Certified correlations of the spin-(½, ½, 1, 1) Heisenberg polyacene strip

Each cell n ∈ ℤ has spins aₙ, bₙ, cₙ and dₙ of lengths ½, ½, 1 and 1 (ħ = 1), and

H = Σₙ [aₙ·cₙ + bₙ·dₙ + cₙ·aₙ₊₁ + dₙ·bₙ₊₁ − 2 aₙ·bₙ].

Bound the mean of O = aₙ·bₙ, averaged over n, in every ground state, and then other correlations.

Bounds are rounded outwards (lower ones down, upper ones up). Widths come from the printed bounds.

The spectrum of O runs from −0.75 to 0.25. A matrix-product state of bond dimension χ = 48 has energy at most U = −3.2146 per cell. A ground state of H is a trial state for H + tΣₙO, so if that operator's energy is at least L(t), then t⟨O⟩ ≥ L(t) − U.

For t = 2, that operator is the sum of the translates of

K = a₂·c₂ + b₂·d₂ + c₁·a₂ + d₁·b₂.

The lowest sectors of K begin at −3 for total spin 0, −3 for 1, −3 for 2 and −3 for 3. So ⟨O⟩ ≥ (−3 + 3.2146)/2 ≥ 0.107.

Averaged over translations, any state's density matrix on the consecutive sites a₁, b₁, c₁, d₁, a₂, b₂, c₂, d₂, a₃ (written a₁…a₃) has equal marginals on its first and last five spins. Minimizing the energy over all such matrices, at round values of t picked with hindsight from the optimization below, gives:

t | L(t) | ⟨O⟩
−10 | −5.588 | ≤ 0.238
−5 | −4.384 | ≤ 0.234
−2 | −3.694 | ≤ 0.240
1 | −3.106 | ≥ 0.108
2 | −3.001 | ≥ 0.106
5 | −3.860 | ≥ −0.130

With t optimized for each side, and shown rounded, the interval closes as follows. Each row rests on separate certificates, which are not printed. Widths are fractions of the operator's spectral range.

best cluster tried of each length, by L(0) | L(0) | best t (lower, upper) | ⟨O⟩ | width | time
c₁…d₂ | −3.296 | 1.76, −5.1 | 0.108 to 0.236 | 13% | 0.2 s
b₁…d₂ | −3.289 | 1.6, −4.7 | 0.110 to 0.235 | 13% | 0.4 s
a₁…d₂ | −3.282 | 1.5, −4.3 | 0.113 to 0.234 | 12% | 0.6 s
a₁…a₃ | −3.278 | 1.43, −4.2 | 0.116 to 0.234 | 12% | 2 s

Without any U, a₁…a₃ allows −0.75 to 0.25; with U = −2.49999 (χ = 1), −0.222 to 0.25; with U = −2.824 (χ = 2), −0.088 to 0.25; with U = −3.203 (χ = 4), 0.108 to 0.237.

The same method bounds other means. The last two columns, from the density matrix that gives L(0) and from the trial state, are uncertified.

operator | spectral range | proved on a₁…a₃ | width | at L(0) | trial state
aₙ·cₙ | 1.5 | −0.869 to −0.524 | 23% | −0.722 | −0.707
aₙ·bₙ | 1 | 0.116 to 0.234 | 12% | 0.189 | 0.193
bₙ·cₙ | 1.5 | −0.608 to −0.201 | 27% | −0.420 | −0.424
cₙ·dₙ | 3 | 0.462 to 0.966 | 17% | 0.854 | 0.871
(cₙ·dₙ)² | 3 | 1 to 1.209 | 7.0% | 1.014 | 1.011
bₙ·aₙ₊₁ | 1 | 0.070 to 0.245 | 18% | 0.190 | 0.166
dₙ·cₙ₊₁ | 3 | 0.361 to 0.985 | 21% | 0.866 | 0.822
aₙ·aₙ₊₁ | 1 | 0.146 to 0.25 | 10% | 0.237 | 0.197
cₙ·cₙ₊₁ | 3 | 0.734 to 1 | 8.9% | 0.992 | 0.891

These averages over n have consequences. The spins aₙ and cₙ are entangled for at least some n, as −0.524 < −0.5, the limit for separable states.